An electron around a charged core in a spherical shell with a Robin wall: local-energy bounds

In effective atomic units, H = −½∇² − 1/r acts in the 3D continuum region 0.5 < r < 1, with ∂ψ/∂r = 0.25ψ at r = 0.5 and ψ = 0 at r = 1. Bound E, the second level with ℓ = 2, from both sides. Levels are counted within that sector.

Bounds, including intermediate ones, are rounded outwards (lower ones down, upper ones up). Gaps and shortfalls come from the printed numbers.

Since −1/r ≥ −2, and the second level without it is at least 55.24, E ≥ 53.24.

Put r = 0.5 + ½x and write the radial function as f(x)/r. On 0 < x < 1,
  Hf = [−(2 + 4x + 2x²)f″ + (10 − 2x)f]/(1 + 2x + x²).
The boundary conditions are f′(0) = (9/8)f(0) and f(1) = 0. Any such f with one simple node and a bounded local energy e = Hf/f is the second eigenfunction of H − e, with eigenvalue 0, so E lies between the extremes of e. The node is put at x = 3/8. For e to stay finite, f needs f″(1) = 0 and f″(3/8) = 0.

The simplest choice is f = 6912 + 7776x − 84069x² − 17069x³ + 182306x⁴ − 95856x⁵ = (1 − x)(3 − 8x)(2304 + 11040x + 6313x² − 11982x³). Then e = (135132 + 809256x + 1111702x² + 346834x³ + 23964x⁴)/(2304 + 15648x + 30697x² + 11684x³ − 17651x⁴ − 11982x⁵), which is least near x = 0.43 and greatest at x = 1, so 48.2 ≤ E ≤ 79.1.

Degree 7 allows:
  f = (1 − x)(3 − 8x)(72 + 345x + 323x² − 525x³ − 174x⁴ + 184x⁵) = 216 + 243x − 2250x² − 2368x³ + 7837x⁴ − 1734x⁵ − 3416x⁶ + 1472x⁷,
  f′ = 243 − 4500x − 7104x² + 31348x³ − 8670x⁴ − 20496x⁵ + 10304x⁶,
  f″ = −4500 − 14208x + 94044x² − 34680x³ − 102480x⁴ + 61824x⁵,
  (1 + 2x + x²)·Hf = 11160 + 48414x − 145242x² − 297580x³ + 238698x⁴ + 322618x⁵ − 73028x⁶ − 102096x⁷ − 2944x⁸,
  e = (3720 + 29778x + 50852x² + 7856x³ − 27234x⁴ − 13268x⁵ − 368x⁶)/(72 + 489x + 1085x² + 466x³ − 901x⁴ − 689x⁵ + 194x⁶ + 184x⁷).
Expand both polynomials in x^j(1 − x)^(7 − j):
j | numerator | denominator | ratio
0 | 3720 | 72 | 51.67
1 | 55818 | 993 | 56.21
2 | 307640 | 5531 | 55.62
3 | 838986 | 15746 | 53.28
4 | 1238470 | 24113 | 51.36
5 | 985476 | 19101 | 51.59
6 | 381786 | 6840 | 55.82
7 | 51336 | 900 | 57.04
The denominators are positive, so f has no other zero and e is a weighted mean of the ratios. Rows 4 and 7 prove 51.36 ≤ E ≤ 57.04.

Degree 9 does better:
  f = (1 − x)(3 − 8x)(288 + 1380x + 1112x² − 1302x³ − 1787x⁴ + 565x⁵ + 1108x⁶ − 489x⁷) = 864 + 972x − 9540x² − 5098x³ + 17857x⁴ + 10936x⁵ − 17187x⁶ − 9135x⁷ + 14243x⁸ − 3912x⁹,
  f′ = 972 − 19080x − 15294x² + 71428x³ + 54680x⁴ − 103122x⁵ − 63945x⁶ + 113944x⁷ − 35208x⁸,
  f″ = −19080 − 30588x + 214284x² + 218720x³ − 515610x⁴ − 383670x⁵ + 797608x⁶ − 281664x⁷,
  (1 + 2x + x²)·Hf = 46800 + 145488x − 365400x² − 1265300x³ − 83462x⁴ + 2465986x⁵ + 776942x⁶ − 1916740x⁷ − 307860x⁸ + 495722x⁹ + 7824x¹⁰,
  e = (15600 + 105696x + 224152x² + 118268x³ − 191910x⁴ − 197056x⁵ + 48202x⁶ + 63310x⁷ + 978x⁸)/(288 + 1956x + 4160x² + 2302x³ − 3279x⁴ − 4311x⁵ + 451x⁶ + 2292x⁷ + 130x⁸ − 489x⁹).
Expand both polynomials in x^j(1 − x)^(9 − j):
j | numerator | denominator | ratio
0 | 15600 | 288 | 54.167
1 | 246096 | 4548 | 54.111
2 | 1631320 | 30176 | 54.060
3 | 5957220 | 110382 | 53.969
4 | 13109466 | 243717 | 53.790
5 | 17827054 | 332632 | 53.594
6 | 14780934 | 275785 | 53.596
7 | 7108780 | 132015 | 53.848
8 | 1789070 | 33600 | 53.246
9 | 187240 | 3500 | 53.497
Rows 8 and 0 prove 53.246 ≤ E ≤ 54.167. Subdivision sharpens that to 53.442 ≤ E ≤ 54.167, with e least near x = 0.95.

The next level in the sector is Δ ≈ 78.8 higher. Polynomials that share a numerical solution's node, near x = 0.3762, are fitted to flatten e about its energy. Checked exactly, they give:
degree | lower | upper | gap/Δ | seconds
7 | 53.0 | 54.6 | 0.020 | 0.01
9 | 53.775 | 53.822 | 6.0e-4 | 0.02
11 | 53.79821 | 53.79909 | 1.1e-5 | 0.03
13 | 53.798659 | 53.798670 | 1.4e-7 | 0.04

At E ≈ 53.799 the eigenfunction's series begins 1 + 1.13x − 10.9x² − 5.94x³ + 20.4x⁴ + 12.3x⁵, and f/864 begins 1 + 1.13x − 11.0x² − 5.90x³ + 20.7x⁴ + 12.7x⁵. The printed f of degree 9 has ⟨r⟩ ≈ 0.7254, against 0.7249 for the eigenfunction (both uncertified). Its bounds are 0.0092 Δ apart, while its mean energy is only 5.3e-6 Δ below E (from unrounded values). With the node held at 3/8, the fit of degree 13 gives only 53.54 ≤ E ≤ 54.15, a gap of 0.0077 Δ. The comparison bound falls short of the best upper bound by 0.0071 Δ (potential's minimum).

Local-energy bounds on the same level as the outer wall moves:
outer wall's r | lower | upper
0.85 | 102.768 | 102.769
0.95 | 64.955 | 64.956
1 | 53.798 | 53.799
1.15 | 34.046 | 34.047